Weighted Anderson clusters for a spin-1 Heisenberg strip with two sites, one triangle and one square per cell

Each cell n ∈ ℤ has spins aₙ and bₙ of length 1 (ħ = 1), and

H = Σₙ [aₙ·bₙ + aₙ·aₙ₊₁ + 0.5 aₙ·aₙ₊₂ + bₙ·bₙ₊₁].

Bound the ground-state energy per cell, e, by sharing each coupling among its copies in a finite cluster, equally and then optimally.

Gaps come from the printed, rounded bounds.

If the translates of K add up to H, then e is at least K's lowest level. All bounds are verified and rounded outwards. On the consecutive sites a₁, b₁, a₂, b₂, a₃ (written a₁…a₃), equal shares give

K = (1/2) (a₁·b₁ + a₂·b₂ + a₁·a₂ + a₂·a₃ + a₁·a₃) + b₁·b₂.

The lowest sectors of K begin at −4.13004 for total spin 0 (6 multiplets), −3.868 for 1 (15), −2.924 for 2 (15) and −1.412 for 3 (10). The lowest is a root of 4λ³ + 22λ² + 19λ − 15. So e ≥ −4.131.

The lowest multiplet has ⟨a₁·a₂⟩ = −0.66 and ⟨a₂·a₃⟩ = −1.02. To first order, moving part of a positive coupling to a copy with a higher mean raises the level. Optimizing and rounding gives

K = 0.52 a₁·b₁ + 0.48 a₂·b₂ + 0.62 a₁·a₂ + 0.38 a₂·a₃ + 0.5 a₁·a₃ + b₁·b₂.

The lowest sectors of K begin at −4.100 for total spin 0, −4.085 for 1, −3.136 for 2 and −1.569 for 3. So e ≥ −4.100. This cluster's −4.099 in the table below uses the shares before rounding.

Matrix-product states of bond dimension χ give e ≤ −2.994 (χ = 2), −3.360 (χ = 4), −3.396 (χ = 8), −3.430 (χ = 16) and −3.435 (χ = 32 to 48). For 6 of the 9 clusters tried, picked by their results, the table has the lower bound with equal shares, that level's total spin, and the bound with optimized shares. A gap is the distance to −3.435 as a fraction of |e| ≈ 3.435.

cluster | spins | states | equal shares | total spin | gap | optimized | gap | time
a₁…a₃ | 5 | 243 | −4.131 | 0 | 20% | −4.099 | 19% | 0.05 s
a₁…b₃ | 6 | 729 | −3.747 | 0 | 9.1% | −3.662 | 6.6% | 0.06 s
a₁…a₄ | 7 | 2187 | −3.714 | 0 | 8.1% | −3.582 | 4.3% | 0.2 s
a₁…b₄ | 8 | 6561 | −3.743 | 0 | 9.0% | −3.534 | 2.9% | 0.6 s
a₁…a₅ | 9 | 19683 | −3.603 | 0 | 4.9% | −3.502 | 2.0% | 2 s
b₁…b₅ | 9 | 19683 | −3.657 | 1 | 6.5% | −3.498 | 1.8% | 2 s

So −3.498 ≤ e ≤ −3.435. The lower bound comes from the row b₁…b₅, whose shares are listed below. Optimized, a₁…a₄ already beats the −3.603 of nine spins with equal shares. On a₁…a₄ optimizing gains 0.132. With the rest kept equal, reweighting aₙ·bₙ, aₙ·aₙ₊₁ and bₙ·bₙ₊₁ alone recovers 95% of the unrounded gain; aₙ·aₙ₊₂ alone, 13% (separate gains need not add up).

On b₁…b₅, the rounded shares below, listed from left to right, prove e ≥ −3.498. At the optimum, some state of the lowest level gives all copies of a term one mean. The means are uncertified.

term | copies' means at equal shares | new shares | common mean at the optimum | trial state
aₙ·bₙ | −1.22, −1.29, −1.31, −1.44 | 0.21, 0.38, 0.38, 0.03 | −1.334 | −1.389
aₙ·aₙ₊₁ | −1.42, −0.43, −1.42 | 0.27, 0.51, 0.22 | −1.019 | −1.134
aₙ·aₙ₊₂ | −0.06, −0.08 | 0.27, 0.23 | 0.053 | 0.465
bₙ·bₙ₊₁ | −1.39, −1.18, −0.92, −1.39 | 0.14, 0.32, 0.35, 0.19 | −1.171 | −1.145

With coupling J on aₙ·bₙ, aₙ·aₙ₊₁ and bₙ·bₙ₊₁, the cluster a₁…a₃ has these rounded best shares. The upper bounds use χ ≤ 16.

J | equal-share bound | shares of aₙ·bₙ | aₙ·aₙ₊₁ | e ≥ | e ≤
0.25 | −1.613 | 0.18, 0.07 | 0.1, 0.15 | −379/240 | −1.087
0.5 | −2.330 | 0.28, 0.22 | 0.275, 0.225 | −2.318 | −1.669
1.5 | −5.944 | 0.7, 0.8 | 0.81, 0.69 | −5.931 | −5.283
2 | −8.005 | 0.4, 1.6 | 0.9, 1.1 | −7.939 | −7.149